Casimir inequalities for the spin-½ Heisenberg kagome strip

Each cell n ∈ ℤ has spins aₙ, bₙ, cₙ, dₙ and fₙ of length ½ (ħ = 1), and

H = Σₙ [4 (aₙ·cₙ + bₙ·cₙ + cₙ·dₙ + cₙ·fₙ + dₙ·aₙ₊₁ + fₙ·bₙ₊₁) + 3 (aₙ·dₙ + bₙ·fₙ)].

Bound the ground-state energy per cell, e, in exact rationals by adding angular momenta.

Bounds and percentage ranges are rounded outwards (lower ends down, upper ends up), but a fraction's decimal after ≈ is rounded to the nearest. The gap and percentages come from the printed bounds.

Averaged over n, let x = ⟨aₙ·cₙ + bₙ·cₙ + cₙ·dₙ + cₙ·fₙ⟩/4, y = ⟨aₙ·dₙ + bₙ·fₙ⟩/2 and z = ⟨dₙ·aₙ₊₁ + fₙ·bₙ₊₁⟩/2, so that e = 16x + 6y + 8z. A block here is two groups of spins, with one coupling inside each and one between them. The pairs in a group of total length A add up to [A(A + 1) − Σs(s + 1)]/2, and groups of lengths A ≥ B have a scalar product in [−B(A + 1), AB]. A block's lowest level, averaged over its images under the lattice's symmetries, is a linear inequality on the means, and a linear program combines these.

Single bonds give x ≥ −3/4, y ≥ −3/4 and z ≥ −3/4, so e ≥ −12 − 9/2 − 6 = −45/2 = −22.5.

Blocks of three spins:
- (a₁ + c₁ + d₁)² ≥ 3/4 (spin ½ or more) puts its three pairs' sum at or above (3/4 − 3×3/4)/2, so 2x + y ≥ −3/4 (the last optimum had −9/4).
- d₁·(c₁ + a₂) ≥ −½×(1 + 1), so x + z ≥ −1 (was −3/2).
Then e = 6(2x + y) + 4(x + z) + 4z ≥ −9/2 − 4 − 3 = −23/2 = −11.5. An optimal point is x = −1/4, y = −1/4, z = −3/4. Such blocks of four, five or six gain nothing in x, y and z alone.

Bring in the uncoupled p = ⟨cₙ·aₙ₊₁ + cₙ·bₙ₊₁ + dₙ·cₙ₊₁ + fₙ·cₙ₊₁⟩/4 and q = ⟨aₙ·aₙ₊₁ + bₙ·bₙ₊₁ + dₙ·dₙ₊₁ + fₙ·fₙ₊₁⟩/4, which must cancel in the end:
- c₁·(a₁ + b₁ + d₁ + f₁) ≥ −½×(2 + 1), so x ≥ −3/8.
- With a₁ + c₁ + a₂ of length ½ or 3/2, 3 d₁·(a₁ + c₁ + a₂) + a₁·c₁ + a₁·a₂ + c₁·a₂ is at least −9/4 − 3/4 = −3 or −15/4 + 3/4 = −3, so 4x + 3y + 3z + p + q ≥ −3.
- With a₁ + c₁ of length 0 or 1, −2 a₂·(a₁ + c₁) + a₁·c₁ is at least 0 − 3/4 = −3/4 or −1 + 1/4 = −3/4, so x − 2p − 2q ≥ −3/4.
Then e = 5x + 2(4x + 3y + 3z + p + q) + 2(x + z) + (x − 2p − 2q) ≥ −15/8 − 6 − 2 − 3/4 = −85/8 = −10.625. An optimal point is x = −3/8, y = 1/16, z = −5/8, p = 1/4, q = −1/16.

Bring in the uncoupled r = ⟨aₙ·bₙ + dₙ·fₙ⟩/2 and t = ⟨aₙ·fₙ + bₙ·dₙ⟩/2, which must cancel in the end:
- With a₁ + b₁ + d₁ + f₁ of length 0, 1 or 2, 4 c₁·(a₁ + b₁ + d₁ + f₁) + a₁·b₁ + a₁·d₁ + a₁·f₁ + b₁·d₁ + b₁·f₁ + d₁·f₁ is at least 0 − 3/2 = −3/2, −4 − 1/2 = −9/2 or −6 + 3/2 = −9/2, so 8x + y + r + t ≥ −9/4.
- With a₁ + d₁ of length 0 or 1, −2 b₁·(a₁ + d₁) + a₁·d₁ is at least 0 − 3/4 = −3/4 or −1 + 1/4 = −3/4, so y − 2r − 2t ≥ −3/4.
Then e = (48/29)(4x + 3y + 3z + p + q) + (20/29)(8x + y + r + t) + (88/29)(x + z) + (24/29)(x − 2p − 2q) + (10/29)(y − 2r − 2t) ≥ −144/29 − 45/29 − 88/29 − 18/29 − 15/58 = −605/58 ≈ −10.4310. An optimal point is x = −39/116, y = 5/116, z = −77/116, p = 1/4, q = −5/116, r = 1/4, t = 17/116.

All two-group blocks of up to six among seven consecutive spins (ordered a₁, b₁, c₁, d₁, f₁, a₂, …), with 12 unknowns, give e ≥ −187/18 ≈ −10.3889 from 10 inequalities, a separate certificate that is not printed. The uncoupled p, q, r and t were picked with hindsight, by trying subsets of the means in this program's certificate.

From above, take products of blocks in which two groups at full length are coupled to their least total spin. The projection theorem gives the moments, and a bond between blocks has their product. Periods of 1 and 2 cells were searched.
- Single spins, repeated every two cells: point a₁, b₁, d₁, f₁, c₂ up and c₁, a₂, b₂, d₂, f₂ down. Then x = −1/4, y = 1/4 and z = −1/4, so e ≤ −9/2 = −4.5.
- Pairs, repeated every two cells: couple b₁ with c₁ to a singlet, so that ⟨b₁·c₁⟩ = −3/4; likewise d₁ with a₂; likewise f₁ with b₂; likewise c₂ with f₂; likewise d₂ with a₃. Then x = (−2×3/4 + 6×0)/8 = −3/16, y = 0 and z = (−3×3/4 + 0)/4 = −9/16, so e ≤ −15/2 = −7.5.
- Up to five spins: nothing lower was found.

Numerically, weighted clusters of 13 spins certify e ≥ −9.294 (0.4 s for the best cluster tried), and a matrix-product state of bond dimension 32 certifies e ≤ −9.122 (3 s). The gap between the rational bounds −187/18 (from all two-group blocks) and −15/2 is 2.89, about 32% of |e| ≈ 9.122. By the numerical bounds, the rational lower bound's own error is 37 to 44% of that gap.

The matrix-product state has x = −0.2743, y = 0.0057, z = −0.5959, p = 0.1524, q = −0.0022, r = 0.1035 and t = 0.0757 (uncertified). Its excess over −605/58 is the sum of each inequality's slack times its multiplier:

inequality | slack | multiplier | product
4x + 3y + 3z + p + q ≥ −3 | 0.2824 | 48/29 | 0.4674
8x + y + r + t ≥ −9/4 | 0.2405 | 20/29 | 0.1659
x + z ≥ −1 | 0.1298 | 88/29 | 0.3939
x − 2p − 2q ≥ −3/4 | 0.1753 | 24/29 | 0.1451
y − 2r − 2t ≥ −3/4 | 0.3973 | 10/29 | 0.1370

These products, from the rounded means, add up to 1.3093.

With coupling J on the x and z bonds, e = 4Jx + 6y + 2Jz. Keep to coupled pairs. Other blocks then matter too:
- d₁·(a₁ + a₂) ≥ −½×(1 + 1), so y + z ≥ −1.

J | optimal x, y, z | e ≥
0 to 3/2 | 0, −3/4, −1/4 | −9/2 − (1/2)J
3/2 to 6 | −1/4, −1/4, −3/4 | −3/2 − (5/2)J
6 to 12 | −3/8, 0, −5/8 | −(11/4)J